Can H₈⁷⁺ as a piece of the face-centred cubic lattice hold together at any size?

Nuclei 1–8, each of charge 1, are fixed at (0,0,1), (0,1,0), (1,0,0), (1,2,0), (2,0,1), (2,2,1), (3,0,0) and (3,1,1), in units of a/√2. An electron in ℝ³, at distances r₁, …, r₈ from them, has H = −½Δ − 1/r₁ − … − 1/r₈ in atomic units. Does its ground energy E(a), plus the nuclear repulsion, ever fall below hydrogen's −0.5? If the charges are multiplied by t, below which t* does some size fall under the scaled atom's −0.5t²?

Bounds are rounded outwards (lower ones down, upper ones up), with coefficients of −1/a² rounded up and sizes after "up to" rounded down. The gap comes from the printed bounds.

The point group C₂ makes the sites within {1,7}, {2,8}, {3,5} and {4,6} equivalent. The repulsion is u/a with u = 10/1 + 4/1.41 + 8/1.73 + 2/2 + 4/2.24, which with exact distances is between 20.2 and 20.3. So H₈⁷⁺ can be bound only where B = a(−0.5 − E) exceeds u.

Large a. For any vector field F, ‖∇ψ + Fψ‖² ≥ 0 shows that E is above the least value of W = potential + ½div F − ½F². Take F radial, of size Z(1 − r²/(0.5a)²), within 0.5a of each nucleus Z, and zero elsewhere. There the other charges Z′, at distances xa, attract by at most Φ/a + Gr/a², with Φ = Σ Z′/x and G = Σ Z′/(x(x − 0.5)). So W ≥ −Z²/2 − Φ/a − Gr/a² + (Z²r²/2 − 2Zr)/(0.5a)². Minimizing over r leaves −Z²/2 − Φ/a − (2 + 0.25G/Z)²/(0.5a²). Outside, W is harmonic, and it jumps up on leaving a sphere, so it is no lower. With exact distances and Φ and G rounded up, E is above the least of these:
site 1: Φ = 2/1 + 1/1.41 + 1/1.73 + 1/2 + 2/2.24 ≈ 4.68 and G = 2/(1×0.5) + 1/(1.41×0.914) + 1/(1.73×1.23) + 1/(2×1.5) + 2/(2.24×1.74) ≈ 6.1, giving −0.5 − 4.68/a − 24.9/a²;
site 2: Φ = 3/1 + 2/1.73 + 2/2.24 ≈ 5.05 and G = 3/(1×0.5) + 2/(1.73×1.23) + 2/(2.24×1.74) ≈ 7.46, giving −0.5 − 5.05/a − 29.9/a²;
site 3: Φ = 3/1 + 2/1.41 + 2/1.73 ≈ 5.57 and G = 3/(1×0.5) + 2/(1.41×0.914) + 2/(1.73×1.23) ≈ 8.49, giving −0.5 − 5.57/a − 34/a²;
site 4: Φ = 2/1 + 1/1.41 + 3/1.73 + 1/2 ≈ 4.94 and G = 2/(1×0.5) + 1/(1.41×0.914) + 3/(1.73×1.23) + 1/(2×1.5) ≈ 6.52, giving −0.5 − 4.94/a − 26.4/a².

Small a. E rises with a (Lieb–Simon) from the united atom's −32, so B ≤ u up to a = 20.2/31.5 ≥ 0.64. Birman–Schwinger floors carry that on. They keep 2 shells of Sturmians a site, and overstate the attraction by giving all later shells the next one's strength, 1/3:
E(0.64) ≥ −9.16 covers a ≤ 20.2/8.66, so up to 2.3.
E(2.3) ≥ −5.59 covers a ≤ 20.2/5.09, so up to 3.9.
From 3.9 on, the large-a formula gives B ≤ 14.3 ≤ 20.2. So no size of this H₈⁷⁺ is bound. With 1 shell the steps only get to 2. It takes 2 steps with 2 shells (30 ms) and one step with 3 shells (30 ms).

Charges times t, at size a/t, have t² times the energy and t³ times the repulsion, so t* = sup B/u. (Below it the cluster beats one atom and bare nuclei, though it may still break up in other ways.) The floors below use 8 shells, or where starred Neumann bracketing with a sphere around each nucleus. Between rows E rises, and a²E lies above its chord, being a minimum of functions linear in a. That gives a ceiling on B throughout the stretch from the row before. The last column, from Gaussians, is uncertified.
a | E ≥ | B ≤ | B ≤, throughout | B ≈
0.5 | −10.51 | 5.01 | 5.26 | 5.00
1 | −6.283 | 5.79 | 5.79 | 5.78
1.5 | −4.530 | 6.05 | 6.05 | 6.04
2 | −3.566 | 6.14 | 6.14 | 6.11
2.5 | −2.958 | 6.15 | 6.16 | 6.11
3 | −2.543 | 6.13 | 6.15 | 6.07
4 | −2.034 | 6.14 | 6.17 | 5.93
5 | −1.777 | 6.39 | 6.39 | 5.80
6 | −1.663 | 6.98 | 6.98 | 5.70
8 | −1.592 | 8.74 | 8.74 | 5.61
10 | −1.358* | 8.58 | 8.74 | 5.59
12 | −1.179* | 8.15 | 8.58 | 5.58
Beyond 12, the large-a formula gives B ≤ 8.41. At a = 2 a Sturmian trial function has E ≤ −3.54, so B reaches 6.08. The ceiling 8.74 comes from 8 ≤ a ≤ 10, where B is really about 5.59, so most of the slack there is in the floors. So 6.08/20.3 ≤ t* ≤ 8.74/20.2, or t* is in [0.299, 0.433], a gap of 45% of the lower end.